Temple's inequality for a Morse-like well

(a) A particle on the line has H = −d²/dx² + V with V = e^(−3x) − (1/4)e^(−2x) − 10e^(−x) (ħ²/2m = 1). E₀ is its lowest energy. Enclose E₀ from the mean and variance of H in simple states, with a proved bound on the next level.
(b) As in (a), with V = 4e^(−3x) − (1/4)e^(−2x) − 10e^(−x).
(c) As in (a), with V = 9e^(−3x) − (1/4)e^(−2x) − 10e^(−x).

Bounds are rounded outwards (lower ones down, upper ones up), ρ is rounded down, and energy variances are rounded up. Gaps and percentages come from the rounded numbers as printed.

(a) Put y = e^(−x) > 0, so that y′ = −y and V = y³ − y²/4 − 10y.

Let E₁ be the bottom of the rest of the spectrum. The Morse potential V₀ = 4y² − 44y/3 has levels eₙ = −(19/6 − n)² for n < 19/6, and a continuum from 0. Since
  V − V₀ = y³ − 17y²/4 + 14y/3 = y(y − 17/8)² + 29y/192 ≥ 0
min–max gives E₁ ≥ −169/36.

If E₁ ≥ ρ, then (H − E₀)(H − ρ) ≥ 0, so a state of mean energy η < ρ and variance σ² gives Temple's bounds η − σ²/(ρ − η) ≤ E₀ ≤ η. Take ρ = −19/4.

For ψ = φ = y⁴ e^(−5y/2), (H + 16)ψ = (y³ − 13y²/2 + 25y/2)φ. Averaging over the normalized φ², ⟨yⁿ⁺¹⟩/⟨yⁿ⟩ = (n + 8)/5, so ⟨y⟩ = 8/5, ⟨y²⟩ = 72/25, ⟨y³⟩ = 144/25, ⟨y⁴⟩ = 1584/125, ⟨y⁵⟩ = 19008/625 and ⟨y⁶⟩ = 247104/3125. Then
  (ψ, (H + 16)ψ) = ⟨y³ − 13y²/2 + 25y/2⟩ = 144/25 − 468/25 + 20 = 176/25
  ‖(H + 16)ψ‖² = ⟨y⁶ − 13y⁵ + 269y⁴/4 − 325y³/2 + 625y²/4⟩ = 247104/3125 − 247104/625 + 106524/125 − 936 + 450 = 155934/3125
so η = −16 + 176/25 = −224/25 and σ² = 155934/3125 − (176/25)² = 1054/3125. Thus E₀ ≥ −224/25 − (1054/3125)/(−19/4 + 224/25) > −9.041.

So −9.041 ≤ E₀ ≤ −8.960, a gap of 2.0% of the zero-point energy (4.06). Numerically (uncertified) E₀ ≈ −8.9832. On the same scale the lower bound misses it by 1.4%, and the upper by 0.57%. By Eckart's inequality this state has a squared overlap of at least (ρ − η)/(ρ − E₀) ≥ (421/100)/(−19/4 + 9.041) ≥ 0.981 with the true one.

(b) Put y = e^(−x) > 0, so that y′ = −y and V = 4y³ − y²/4 − 10y.

The Morse potential V₀ = 25y²/4 − 25y/2 has levels eₙ = −(2 − n)² for n < 2, and a continuum from 0. Since
  V − V₀ + 1/8 = 4y³ − 13y²/2 + 5y/2 + 1/8 = (y − 5/6)²(4y + 1/6) + 1/108 ≥ 0
min–max gives E₁ ≥ −1 − 1/8 = −9/8.

Take ρ = −9/8.

For ψ = φ = y^(5/2) e^(−7y/2), (H + 25/4)ψ = (4y³ − 25y²/2 + 11y)φ. Averaging over the normalized φ², ⟨yⁿ⁺¹⟩/⟨yⁿ⟩ = (n + 5)/7, so ⟨y⟩ = 5/7, ⟨y²⟩ = 30/49, ⟨y³⟩ = 30/49, ⟨y⁴⟩ = 240/343, ⟨y⁵⟩ = 2160/2401 and ⟨y⁶⟩ = 21600/16807. Then
  (ψ, (H + 25/4)ψ) = ⟨4y³ − 25y²/2 + 11y⟩ = 120/49 − 375/49 + 55/7 = 130/49
  ‖(H + 25/4)ψ‖² = ⟨16y⁶ − 100y⁵ + 977y⁴/4 − 275y³ + 121y²⟩ = 345600/16807 − 216000/2401 + 58620/343 − 8250/49 + 3630/49 = 121320/16807
so η = −25/4 + 130/49 = −705/196 and σ² = 121320/16807 − (130/49)² < 0.18. Thus E₀ ≥ −705/196 − 0.18/(−9/8 + 705/196) > −3.670.

So −3.670 ≤ E₀ ≤ −3.596, a gap of 2.8% of the zero-point energy (2.69). Numerically (uncertified) E₀ ≈ −3.6129. On the same scale the lower bound misses it by 2.1%, and the upper by 0.63%. By Eckart's inequality this state has a squared overlap of at least (ρ − η)/(ρ − E₀) ≥ (969/392)/(−9/8 + 3.67) ≥ 0.971 with the true one.

(c) Put y = e^(−x) > 0, so that y′ = −y and V = 9y³ − y²/4 − 10y.

The Morse potential V₀ = 169y²/16 − 13y has levels eₙ = −(3/2 − n)² for n < 3/2, and a continuum from 0. Since
  V − V₀ + 1/6 = 9y³ − 173y²/16 + 3y + 1/6 = (y − 5/8)²(9y + 32/75) + 13y²/1200 + 17y/960 ≥ 0
min–max gives E₁ ≥ −1/4 − 1/6 = −5/12.

Take ρ = −5/12.

For ψ = φ = y² e^(−9y/2), (H + 4)ψ = (9y³ − 41y²/2 + 25y/2)φ. Averaging over the normalized φ², ⟨yⁿ⁺¹⟩/⟨yⁿ⟩ = (n + 4)/9, so ⟨y⟩ = 4/9, ⟨y²⟩ = 20/81, ⟨y³⟩ = 40/243, ⟨y⁴⟩ = 280/2187, ⟨y⁵⟩ = 2240/19683 and ⟨y⁶⟩ = 2240/19683. Then
  (ψ, (H + 4)ψ) = ⟨9y³ − 41y²/2 + 25y/2⟩ = 40/27 − 410/81 + 50/9 = 160/81
  ‖(H + 4)ψ‖² = ⟨81y⁶ − 369y⁵ + 2581y⁴/4 − 1025y³/2 + 625y²/4⟩ = 2240/243 − 91840/2187 + 180670/2187 − 20500/243 + 3125/81 = 985/243
so η = −4 + 160/81 = −164/81 and σ² = 985/243 − (160/81)² = 995/6561. Thus E₀ ≥ −164/81 − (995/6561)/(−5/12 + 164/81) = −1104/521 > −2.120.

So −2.120 ≤ E₀ ≤ −2.024, a gap of 4.7% of the binding energy. Numerically (uncertified) E₀ ≈ −2.0479. On the same scale the lower bound misses it by 3.5%, and the upper by 1.2%. By Eckart's inequality this state has a squared overlap of at least (ρ − η)/(ρ − E₀) ≥ (521/324)/(−5/12 + 2.12) ≥ 0.944 with the true one.